Eight quantum particles joined as an antiprism on a ring of four: bounds from springs

Eight distinguishable particles of mass 1, except that number 8 has mass 2, move in the three-dimensional continuum at zero total momentum. They are bonded along 12, 13, 17, 18, 23, 24, 28, 34, 35, 45, 46, 56, 57, 67, 68, 78, and H = Σpᵢ²/2mᵢ + Σ_bonds v(r), with ħ = 1. Bound the ground-state energy E for v = √r and v = r.

Bounds are rounded outwards (lower ones down, upper ones up), and the constants in their formulas in the safe direction. Percentages come from the printed numbers.

If the kinetic energy is at least Σap², with each p conjugate to its bond, then E is at least the sum of the lowest levels e(a) of ap² + v. The naive split divides each particle's 1/2m equally among its bonds. Any springs kr²/2 on the bonds give a split that wastes nothing: if their ground state has ⟨r²⟩ = (3/2)D on a bond, then a = kD²/2 and p = Σₗ⟨rₗ·r⟩pₗ/⟨r²⟩ (optimized Hall–Post). In the tables D, a and e are rounded down in turn, and sums count each bond of a row. For k = 1 the normal modes' z = ω² solve (z − 6)(z² − 8z + 14)(z⁴ − 16z³ + 92z² − 223z + 189) = 0, and are 1.94, 2.59, 3.60, 4.69, 5.41, 5.76, 6, so Σω = ΣD ≈ 14.24.
bonds | naive a | D | a
12, 67 | 1/8 + 1/8 = 1/4 | 0.911988 | 0.415861
13, 57 | 1/8 + 1/8 = 1/4 | 0.932510 | 0.434787
17 | 1/8 + 1/8 = 1/4 | 0.934069 | 0.436242
18, 78 | 1/8 + 1/16 = 3/16 | 0.783552 | 0.306976
23, 56 | 1/8 + 1/8 = 1/4 | 0.910880 | 0.414851
24, 46 | 1/8 + 1/8 = 1/4 | 0.932867 | 0.435120
28, 68 | 1/8 + 1/16 = 3/16 | 0.803289 | 0.322636
34, 45 | 1/8 + 1/8 = 1/4 | 0.912023 | 0.415892
35 | 1/8 + 1/8 = 1/4 | 0.934069 | 0.436242

For v = √r, scaling gives e(a) ≥ 1.83339 a^(1/5). The best springs obey k ∝ 1/D^(3/4), solved by iteration (0.07 s) and rounded.
bond | naive e | e at k = 1 | tuned k | D | a | e
12 (×2) | 1.389 | 1.53831 | 0.87 | 0.96629 | 0.40616 | 1.53106
13 (×2) | 1.389 | 1.55206 | 0.85 | 1.00137 | 0.42616 | 1.54585
17 | 1.389 | 1.55310 | 0.86 | 0.98902 | 0.42060 | 1.54180
18 (×2) | 1.311 | 1.44769 | 1 | 0.80576 | 0.32462 | 1.46396
23 (×2) | 1.389 | 1.53756 | 0.87 | 0.97589 | 0.41427 | 1.53713
24 (×2) | 1.389 | 1.55230 | 0.85 | 1.00131 | 0.42611 | 1.54582
28 (×2) | 1.311 | 1.46216 | 0.98 | 0.82900 | 0.33674 | 1.47473
34 (×2) | 1.389 | 1.53833 | 0.86 | 0.98497 | 0.41717 | 1.53927
35 | 1.389 | 1.55310 | 0.84 | 1.01097 | 0.42926 | 1.54809
Summing over bonds gives E ≥ 21.912 (naive), 24.36302 (k = 1) and 24.36553 (tuned k). Parabolas α + 0.263 kr²/2 that touch v lie above it, so envelope theory gives Σα + (3/2)Σω ≤ 15.462 + 20.122 × √0.263, and E ≤ 25.782. A Gaussian with variances sD has ⟨H⟩ ≤ 5.0304/s + 19.446 s^(1/4), so E ≤ 24.475 at s = 1.03. Write it as exp(−ρ²/4s). Any function of this hyperradius ρ sees at most −0.95818∇² + 9.1661 √ρ in 21 dimensions, the operator that reproduces those terms, so E ≤ 24.455.
Thus 24.36553 ≤ E ≤ 24.455. Relative to the best upper bound, the three splits fall short by 10%, 0.38% and 0.37%, and the envelope misses by 5.4%. Tuning the springs closes 3% of the gap left at k = 1.

For v = r, scaling gives e(a) ≥ 2.3381 a^(1/3). The best springs obey k ∝ 1/√D, solved by iteration (0.07 s) and rounded.
bond | naive e | e at k = 1 | tuned k | D | a | e
12 (×2) | 1.472 | 1.74520 | 0.92 | 0.945043 | 0.410828 | 1.73813
13 (×2) | 1.472 | 1.77128 | 0.9 | 0.975357 | 0.428094 | 1.76214
17 | 1.472 | 1.77325 | 0.91 | 0.968289 | 0.426600 | 1.76009
18 (×2) | 1.338 | 1.57724 | 1 | 0.797217 | 0.317777 | 1.59552
23 (×2) | 1.472 | 1.74378 | 0.92 | 0.950330 | 0.415438 | 1.74461
24 (×2) | 1.472 | 1.77173 | 0.9 | 0.975651 | 0.428352 | 1.76250
28 (×2) | 1.338 | 1.60361 | 0.99 | 0.818598 | 0.331700 | 1.61849
34 (×2) | 1.472 | 1.74524 | 0.91 | 0.957049 | 0.416753 | 1.74644
35 | 1.472 | 1.77325 | 0.9 | 0.980705 | 0.432802 | 1.76858
Summing over bonds gives E ≥ 23.016 (naive), 27.46266 (k = 1) and 27.46433 (tuned k). Parabolas α + 0.888 kr²/2 that touch v lie above it, so envelope theory gives Σα + (3/2)Σω ≤ 9.697 + 20.581 × √0.888, and E ≤ 29.092. A Gaussian with variances sD has ⟨H⟩ ≤ 5.1451/s + 24.529 √s, so E ≤ 27.544 at s = 0.56. Functions of its hyperradius see at most −0.98002∇² + 5.4168 ρ in 21 dimensions, so E ≤ 27.529.
Thus 27.46433 ≤ E ≤ 27.529. Relative to the best upper bound, the three splits fall short by 16%, 0.24% and 0.23%, and the envelope misses by 5.7%. Tuning the springs closes 3% of the gap left at k = 1.